Local-energy lower bounds in the singlet M = 0⁺ sector of a two-dimensional trion X⁻ with masses 1 : 1 : 1

Particles 1 and 2 are electrons of mass 1, and 3 is a hole of mass 1. They move in a continuous plane with parabolic bands and 1/r potentials. With ħ = e²/ε = 1,
H = p₁²/2 + p₂²/2 + p₃²/2 − 1/r₁ − 1/r₂ + 1/r₁₂,
where r₁ and r₂ are measured from particle 3 and p₃ = −p₁ − p₂.
The singlet M = 0⁺ sector has angular momentum 0, even parity under reflection and symmetry in the positions of 1 and 2. Its continuum starts at E∞ = −1, the 1s energy of the exciton (1, 3), whose reduced mass is 0.5. Bound the bottom E₁ of its spectrum from below without knowing any higher level, with gaps relative to |E∞|.

Bounds and the final range are rounded outwards (lower ends down, upper ends up). Gaps come from the printed numbers.

Barta's inequality. Take φ = exp(−S), which needn't be normalizable. Writing ψ = φf gives ⟨H⟩ = ∫ |φ|² Σᵢ|∇ᵢf|²/(2mᵢ) + ⟨Hφ/φ⟩, so E₁ is at least the infimum of the local energy Hφ/φ = V + Σᵢ(ΔᵢS − |∇ᵢS|²)/(2mᵢ). The poles of the potential V cancel if S's slope in each distance is exactly that pair's reduced mass times its attraction, divided by ½ (in a plane), here 0.5 × 1/0.5 and −0.5 × 1/0.5. That gives S₀ = r₁ + r₂ − r₁₂ and, with θᵢ the angle at particle i,
Hφ/φ = −3 + cos θ₁ + cos θ₂ − cos θ₃.
This is least on a straight line, since a stationary triangle would need all three cosines' coefficients to share a strict sign. With particle 1, 2 or 3 in the middle it is −4, −4 or 0, so E₁ ≥ −4. Dropping the repulsion and p₃² gives −4, which is the same. From above, 154 Hylleraas terms give E₁ ≤ −1.1215.

Cubic corrections. Take S = S₀ + P/(ℓ² + r₁² + r₂²) with ℓ = 2, where the cubic P leaves those slopes unchanged wherever two particles meet. Hφ/φ is concave in P, so the best P solves a convex problem. Its terms were dropped one at a time, always the one least missed on a sample of triangles. The table admits them in the reverse order, and gives the best bound so far:
term added | E₁ ≥ | gap/|E∞|
r₁₂² | −4 | 2.9
(r₁ + r₂)(r₁r₂ − r₁₂²) | −2.88 | 1.8
(r₁³ + r₂³) | −2.61 | 1.5
r₁₂³ | −2.52 | 1.4
[r₁r₂(r₁ + r₂ − r₁₂) + r₁₂(r₁² + r₂²)/2] | −2.26 | 1.1
(r₁² + r₂²) | −2.19 | 1.1
With all the terms, ℓ = 0.4 gives −2.87, ℓ = 0.8 gives −2.54 and ℓ = 4 gives −2.54.

Certificates. Clearing denominators turns Hφ/φ − E into a polynomial of degree 11, and its Bernstein coefficients are checked to be nonnegative on boxes of size and shape that cover all triangles, however large. With P's coefficients rounded, which can cost a little,
P = 1.7r₁₂² − 0.42(r₁ + r₂)(r₁r₂ − r₁₂²) proves E₁ ≥ −2.89;
P = 1.7r₁₂² − 0.26(r₁³ + r₂³) − 0.27(r₁ + r₂)(r₁r₂ − r₁₂²) proves E₁ ≥ −2.63;
P = 0.457(r₁² + r₂²) + 1.75r₁₂² − 0.902(r₁³ + r₂³) − 0.66r₁₂³ − 0.963(r₁ + r₂)(r₁r₂ − r₁₂²) + 1.12[r₁r₂(r₁ + r₂ − r₁₂) + r₁₂(r₁² + r₂²)/2] proves E₁ ≥ −2.19. On a few triangles, the local energy of S₀ compares as follows with that for the last P, whose three parts use the unrounded slopes:
r₁, r₂, r₁₂ | Hφ/φ for S₀ | S's three slopes | V | terms linear in S | quadratic term | Hφ/φ
0.7, 1.4, 0.7 | −4.0 | 0.961, 0.562, −0.289 | −0.7 | 1.5 | −2.0 | −1.2
0.7, 1.4, 1.4 | −2.1 | 0.956, 0.587, 0.0785 | −1.4 | 1.3 | −1.5 | −1.6
0.7, 1.4, 2.1 | 0 | 1.06, 0.693, 0.145 | −1.67 | 1.35 | −1.15 | −1.47
0.7, 3.5, 2.8 | −4.0 | 0.988, −0.0550, 0.273 | −1.4 | 1.4 | −0.7 | −0.7
2.1, 2.8, 3.5 | −1.6 | 0.591, 0.185, 0.311 | −0.5476 | −0.2769 | −0.6367 | −1.4612
4.2, 5.6, 7 | −1.6 | 0.600, 0.135, 0.145 | −0.27 | −0.21 | −0.47 | −0.95

What holds the cubic bound down at ℓ = 2. The dual optimum (uncertified) is a distribution over the triangles where Hφ/φ is least, here with r₁ ≤ r₂. Each row merges nearby triangles and shows the heaviest:
weight | r₁, r₂, r₁₂
38% | 1.41, 1.41, 2.54
26% | 0.501, 0.501, ≈ 0 (flat)
16% | infinitely large, as 1.00 : 1.00 : ≈ 0 (flat)
11% | ≈ 0, 1.26, 1.26 (flat)
9% | infinitely large, as ≈ 0 : 1.00 : 1.00 (flat)
< 1% | all others

Higher degrees. Take S = S₀ + P/(ℓ² + r₁² + r₂²)ⁿ, with P of degree 2n + 1 and ℓ from a coarse scan:
n | coefficients | ℓ | E₁ ≥ | gap/|E∞| | seconds
1 | 6 | 2 | −2.19 | 1.1 | 0.3
2 | 23 | 2 | −1.334 | 0.21 | 0.9
3 | 55 | 1 | −1.1809 | 0.059 | 5
4 | 106 | 0.8 | −1.1439 | 0.022 | 30
So −1.1439 ≤ E₁ ≤ −1.1215. The binding energy lies between 0.1215 and 0.1439.